A ground-state mean from energy bounds: the cluster model in a field on an infinite decorated chain of three sites per cell

Each site has a spin ½ with Pauli matrices X, Y, Z, and a string is a product of these. H is the sum of h over all shifts of the site numbers by multiples of 3. Its ground-state energy is e₀ for each copy of h. Enclose ⟨O⟩ in any ground state that those shifts leave unchanged, for
  (a) h = −X₁Z₂ − Z₂Z₄X₅Z₆Z₈Z₉ − Z₂Z₅X₆ − X₁ − X₂ − 3X₃
    O = Z₂Z₄X₅Z₆Z₈Z₉
  (b) h = −2X₁Z₂ − 2Z₂Z₄X₅Z₆Z₈Z₉ − 2Z₂Z₅X₆ − X₁ − X₂ − X₃
    O = X₁ + X₂ + X₃
  (c) h = −4X₁Z₂ − 4Z₂Z₄X₅Z₆Z₈Z₉ − 4Z₂Z₅X₆ − X₁ − X₂ − X₃
    O = X₁Z₂

Bounds are rounded outwards (lower ones down, upper ones up). Percentages come from the rounded numbers as printed.

(a) For an upper bound, take these blocks side by side (unnormalized, with Z = 1 on ↑), repeated every three sites:
  |↑⟩ + |↓⟩ on site 1, with ⟨X₁⟩ = 1, ⟨Z₁⟩ = 0
  6|↑⟩ + |↓⟩ on site 2, with ⟨X₂⟩ = 12/37, ⟨Z₂⟩ = 35/37
  |↑⟩ + |↓⟩ on site 3, with ⟨X₃⟩ = 1, ⟨Z₃⟩ = 0
A term's mean is the product of its parts' means in the blocks. This gives ⟨h⟩ = −35/37 − (35/37)·(35/37) − 1 − 12/37 − 3 = −8440/1369 ≤ −6.1650.

From here on, consider only states that H's shifts leave unchanged, so that a string and its shifts have the same mean. If K = h + λO has ⟨K⟩ ≥ L in every such state, then in a ground state λ⟨O⟩ is at least L minus the trial energy.

For λ = 3/2, K = −X₁Z₂ + (1/2)Z₂Z₄X₅Z₆Z₈Z₉ − Z₂Z₅X₆ − X₁ − X₂ − 3X₃. On any set of mutually anticommuting strings P, Σ⟨P⟩² ≤ 1, because the operator Σ⟨P⟩P has the mean Σ⟨P⟩² and squares to that same number. These inequalities can be added with weights. The weighted sets
  1 × {X₁Z₂, X₂}
  1 × {Z₂Z₅X₆, X₂}
  1 × {Z₂Z₄X₅Z₆Z₈Z₉, X₄}
  3 × {Z₂Z₄X₅Z₆Z₈Z₉, X₆}
add up to ⟨X₁Z₂⟩² + 4⟨Z₂Z₄X₅Z₆Z₈Z₉⟩² + ⟨Z₂Z₅X₆⟩² + ⟨X₁⟩² + 2⟨X₂⟩² + 3⟨X₃⟩² ≤ 6. By Cauchy–Schwarz, with each squared coupling divided by its coefficient in that sum,
  ⟨K⟩² ≤ 6·(1 + (1/4)/4 + 1 + 1 + 1/2 + 9/3) = 315/8,
so ⟨O⟩ ≥ (−√(315/8) + 6.165)/(3/2) ≥ −0.074.

For λ = −3/2, K = −X₁Z₂ − (5/2)Z₂Z₄X₅Z₆Z₈Z₉ − Z₂Z₅X₆ − X₁ − X₂ − 3X₃. The weighted sets
  1 × {X₁Z₂, X₂}
  1 × {Z₂Z₅X₆, X₂}
  1 × {Z₂Z₄X₅Z₆Z₈Z₉, X₄}
  3 × {Z₂Z₄X₅Z₆Z₈Z₉, X₆}
add up to ⟨X₁Z₂⟩² + 4⟨Z₂Z₄X₅Z₆Z₈Z₉⟩² + ⟨Z₂Z₅X₆⟩² + ⟨X₁⟩² + 2⟨X₂⟩² + 3⟨X₃⟩² ≤ 6. By Cauchy–Schwarz,
  ⟨K⟩² ≤ 6·(1 + (25/4)/4 + 1 + 1 + 1/2 + 9/3) = 387/8,
so ⟨O⟩ ≤ (√(387/8) − 6.165)/(3/2) ≤ 0.527.

Hence −0.074 ≤ ⟨O⟩ ≤ 0.527, which is 30% of [−1, 1]. Numerically (uncertified, on a ring of 12 sites) ⟨O⟩ ≈ 0.134.

(b) For an upper bound, start from the uniform mixture with X₁Z₂ = Z₂Z₅X₆ = Z₂Z₄X₅Z₆Z₈Z₉ = 1, repeated every three sites. With c = cos θ and s = sin θ, U = exp(iθG/2) has U†PU = cP + i·sPG if P anticommutes with G. Apply U, with all its repeats, for
  G = Z₂Y₄X₅Z₆Z₈Z₉, c₁ = 3/5, s₁ = −4/5
Only products of the fixed strings have nonzero means in the starting state, so ⟨X₁Z₂⟩ = ⟨Z₂Z₅X₆⟩ = 1, ⟨Z₂Z₄X₅Z₆Z₈Z₉⟩ = c₁ = 3/5, ⟨X₁⟩ = −s₁ = 4/5, ⟨X₂⟩ = 0, ⟨X₃⟩ = s₁² = 16/25. This gives ⟨h⟩ = −2 − 2·(3/5) − 2 − 4/5 − 16/25 = −6.64.

For λ = 1/2, K = −2X₁Z₂ − 2Z₂Z₄X₅Z₆Z₈Z₉ − 2Z₂Z₅X₆ − (1/2)X₁ − (1/2)X₂ − (1/2)X₃. The weighted sets
  2 × {X₁Z₂, X₂}
  2 × {Z₂Z₅X₆, X₂}
  1 × {Z₂Z₄X₅Z₆Z₈Z₉, X₄}
  1 × {Z₂Z₄X₅Z₆Z₈Z₉, X₆}
add up to 2⟨X₁Z₂⟩² + 2⟨Z₂Z₄X₅Z₆Z₈Z₉⟩² + 2⟨Z₂Z₅X₆⟩² + ⟨X₁⟩² + 4⟨X₂⟩² + ⟨X₃⟩² ≤ 6. By Cauchy–Schwarz,
  ⟨K⟩² ≤ 6·(4/2 + 4/2 + 4/2 + (1/4)/1 + (1/4)/4 + (1/4)/1) = 315/8,
so ⟨O⟩ ≥ (−√(315/8) + 6.64)/(1/2) ≥ 0.730.

For λ = −1, K = −2X₁Z₂ − 2Z₂Z₄X₅Z₆Z₈Z₉ − 2Z₂Z₅X₆ − 2X₁ − 2X₂ − 2X₃. The weighted sets
  1 × {X₁Z₂, X₂}
  1 × {Z₂Z₅X₆, X₂}
  1 × {Z₂Z₄X₅Z₆Z₈Z₉, X₄}
  1 × {Z₂Z₄X₅Z₆Z₈Z₉, X₆}
add up to ⟨X₁Z₂⟩² + 2⟨Z₂Z₄X₅Z₆Z₈Z₉⟩² + ⟨Z₂Z₅X₆⟩² + ⟨X₁⟩² + 2⟨X₂⟩² + ⟨X₃⟩² ≤ 4. By Cauchy–Schwarz,
  ⟨K⟩² ≤ 4·(4 + 4/2 + 4 + 4 + 4/2 + 4) = 80,
so ⟨O⟩ ≤ (√80 − 6.64) ≤ 2.305.

Hence 0.730 ≤ ⟨O⟩ ≤ 2.305, which is 26% of [−3, 3]. Numerically ⟨O⟩ ≈ 1.533.

(c) For an upper bound, start from the uniform mixture with X₁Z₂ = Z₂Z₅X₆ = Z₂Z₄X₅Z₆Z₈Z₉ = 1, repeated every three sites. Apply U, with all its repeats, for
  G = Z₂Y₄X₅Z₆Z₈Z₉, c₁ = 12/13, s₁ = −5/13
Then ⟨X₁Z₂⟩ = ⟨Z₂Z₅X₆⟩ = 1, ⟨Z₂Z₄X₅Z₆Z₈Z₉⟩ = c₁ = 12/13, ⟨X₁⟩ = −s₁ = 5/13, ⟨X₂⟩ = 0, ⟨X₃⟩ = s₁² = 25/169. This gives ⟨h⟩ = −4 − 4·(12/13) − 4 − 5/13 − 25/169 = −2066/169 ≤ −12.2248.

For λ = 4, K = −4Z₂Z₄X₅Z₆Z₈Z₉ − 4Z₂Z₅X₆ − X₁ − X₂ − X₃. The weighted sets
  2 × {Z₂Z₅X₆, X₂}
  1 × {Z₂Z₄X₅Z₆Z₈Z₉, X₄}
  1 × {Z₂Z₄X₅Z₆Z₈Z₉, X₆}
add up to 2⟨Z₂Z₄X₅Z₆Z₈Z₉⟩² + 2⟨Z₂Z₅X₆⟩² + ⟨X₁⟩² + 2⟨X₂⟩² + ⟨X₃⟩² ≤ 4. By Cauchy–Schwarz,
  ⟨K⟩² ≤ 4·(16/2 + 16/2 + 1 + 1/2 + 1) = 74,
so ⟨O⟩ ≥ (−√74 + 12.2248)/4 ≥ 0.905.

From above we keep the trivial ⟨O⟩ ≤ 1.

Hence 0.905 ≤ ⟨O⟩ ≤ 1.000, which is 4.8% of [−1, 1]. Numerically ⟨O⟩ ≈ 0.999.